Closed-walk bounds for the Γ-matrix Kitaev model on a bond-depleted diamond lattice, K = (1, 1, 1, 1)

Spins 3/2, each with five anticommuting Hermitian matrices Γ that square to 1, sit on an infinite diamond lattice with 1/3 of its bonds removed. Its 3D cell has six sites (A, B1, B2, C1, C2, D), and B1(0,0,−1) is B1 shifted by (0,0,−1) cells. Each cell's eight bonds form four symmetry classes:
class 1, K₁ = 1: B1–C1, B2–C2 (making dimers)
class 2, K₂ = 1: A–B1(0,0,−1), A–B2 (making three-site paths)
class 3, K₃ = 1: A–D, A–D(1,0,0) (making chains)
class 4, K₄ = 1: B1–C2(0,−1,0), B2–C1 (making dimers)
A site uses a different Γ for each of its bonds in H = Σ K ΓᵢΓⱼ. Bound the ground-state energy per site, e, without assuming a flux sector.

Bounds are rounded outwards (lower ones down, upper ones up), and a tiny safety margin can shift even round values. Gaps come from the printed bounds.

Kitaev's mapping turns H into free Majorana fermions with conserved bond signs uᵢⱼ = −uⱼᵢ = ±1. For the best signs, e = −⟨|ε|⟩/2, averaged over the eigenvalues ε of Mᵢⱼ = iKuᵢⱼ. Row sums show |ε| ≤ 4. The moments μₙ = ⟨εⁿ⟩ count closed walks, and odd loops cancel against their reverses. Let w₁, w₂, w₃, w₄, w₅, w₆ be the mean product of iu around these loops, from −1 (π flux) to 1:
w₁: A–B2–C1–B1–A(0,0,1)–D(1,0,1)–A(1,0,1)–B1(1,0,0)–C1(1,0,0)–B2(1,0,0)–A(1,0,0)–D(1,0,0), two dodecagons a cell
w₂: A–B2–C2–B1(0,1,0)–C1(0,1,0)–B2(0,1,0)–A(0,1,0)–B1(0,1,−1)–C2(0,0,−1)–B2(0,0,−1)–C1(0,0,−1)–B1(0,0,−1), one dodecagon a cell
w₃: A–B2–C2–B1(0,1,0)–C1(0,1,0)–B2(0,1,0)–A(0,1,0)–D(1,1,0)–A(1,1,0)–B2(1,1,0)–C1(1,1,0)–B1(1,1,0)–C2(1,0,0)–B2(1,0,0)–A(1,0,0)–D(1,0,0), two 16-site loops a cell
w₄: A–B2–C1–B1–A(0,0,1)–D(1,0,1)–A(1,0,1)–D(2,0,1)–A(2,0,1)–B1(2,0,0)–C1(2,0,0)–B2(2,0,0)–A(2,0,0)–D(2,0,0)–A(1,0,0)–D(1,0,0), two 16-site loops a cell
w₅: A–B1(0,0,−1)–C1(0,0,−1)–B2(0,0,−1)–C2(0,0,−1)–B1(0,1,−1)–A(0,1,0)–D(1,1,0)–A(1,1,0)–B2(1,1,0)–C1(1,1,0)–B1(1,1,0)–C2(1,0,0)–B2(1,0,0)–A(1,0,0)–D(1,0,0), one 16-site loop a cell
w₆: A–B2–C2–B1(0,1,0)–C1(0,1,0)–B2(0,1,0)–A(0,1,0)–D(1,1,0)–A(1,1,0)–B1(1,1,−1)–C2(1,0,−1)–B2(1,0,−1)–C1(1,0,−1)–B1(1,0,−1)–A(1,0,0)–D(1,0,0), one 16-site loop a cell
With ΣK² = 4 at A, 3 at B1, 2 at C1 and 2 at D,
  μ₂ = 8/3
  μ₄ = 38/3
  μ₆ = 212/3
  μ₈ = 1274/3
  μ₁₀ = 7988/3
  μ₁₂ = 51488/3 + 8w₁ + 4w₂
  μ₁₄ = 338444/3 + 224w₁ + (308/3)w₂
  μ₁₆ = 2257706/3 + (11392/3)w₁ + (4816/3)w₂ + (32/3)w₃ + (32/3)w₄ + (16/3)w₅ + (16/3)w₆

Cauchy–Schwarz gives e ≥ −√μ₂/2 ≥ −0.8165. An even polynomial that touches t = |ε| from above at 1 and 5/2 uses more:
  1475 + 2211t² − 272t⁴ + 16t⁶ − 3430t = (t − 1)²(2t − 5)²(59 + 28t + 4t²) ≥ 0.
Averaging gives 3430⟨|ε|⟩ ≤ 15169/3 for any flux. So e ≥ −2167/2940 > −0.7371.

For a trial sector, take u = 1 along each bond as listed, but −1 on A–D(1,0,0) and B2–C1, repeated by (1,1,2), (1,0,0) and (0,1,0). Then w₁ = −1, w₂ = −1, w₃ = 1, w₄ = 1, w₅ = −1 and w₆ = −1, and this sector has μ₄ = 38/3 and μ₆ = 212/3. Hölder's inequality gives e ≤ −√(μ₂³/μ₄)/2 ≤ −0.6117, and polynomials under |ε| of degree 8, 12, 16, 20 and 32 give −0.6703, −0.6891, −0.6958, −0.6987 and −0.7027. An uncertified band sum is −0.7063.

Any even polynomial above |ε| on [0, 4] bounds e from below once every loop is given its worst flux. A linear program picks one of each degree, and Sturm's theorem checks it. The last two columns describe the uncertified optimum, and like the gap they use the loop relations.
degree | loop types | e ≥ | with loop relations | relative gap to −0.7027 | touches at t | w₁, w₂, w₃, w₄
2 | 0 | −0.8165 | −0.8165 | 16% | 1.6 | –
4 | 0 | −0.7879 | −0.7879 | 12% | 1.5, 4.0 | –
6 | 0 | −0.7362 | −0.7362 | 4.8% | 0.9, 2.4 | –
8 | 0 | −0.7327 | −0.7327 | 4.3% | 0.9, 2.4, 4.0 | –
10 | 0 | −0.7207 | −0.7207 | 2.6% | 0.7, 1.8, 2.6 | –
12 | 2 | −0.7198 | −0.7198 | 2.4% | 0.6, 1.8, 2.6, 4.0 | −1, −1
14 | 2 | −0.7151 | −0.7151 | 1.8% | 0.5, 1.4, 2.2, 2.6 | −0.46, −1
16 | 6 | −0.7147 | −0.7147 | 1.7% | 0.5, 1.4, 2.1, 2.6, 4.0 | −0.50, −1, 1, 0.002
18 | 10 | −0.7126 | −0.7124 | 1.4% | 0.4, 1.2, 1.9, 2.3, 2.6 | −0.86, −0.86, 1, 1
20 | 21 | −0.7123 | −0.7120 | 1.3% | 0.4, 1.1, 1.8, 2.3, 2.6 | −0.82, −0.91, 0.82, 1
Loops of types 2 and 3 merge into one of type 5, whose sign is their product. That relation requires −w₂ − w₃ − w₅ ≤ 1. Without the relations, the optimum at degree 18 has w₂ = −1, w₃ = −1 and w₅ = −1, which makes the left side 3.

The best lower bound is the table's entry for degree 20 with loop relations, from a separate polynomial that isn't printed. So −0.7120 ≤ e ≤ −0.7027. The 0.0093 between the bounds is too wide for this energy argument to fix the sign of w₁, w₂ or w₃. Only w₁, w₂ and w₃ were tested in this way.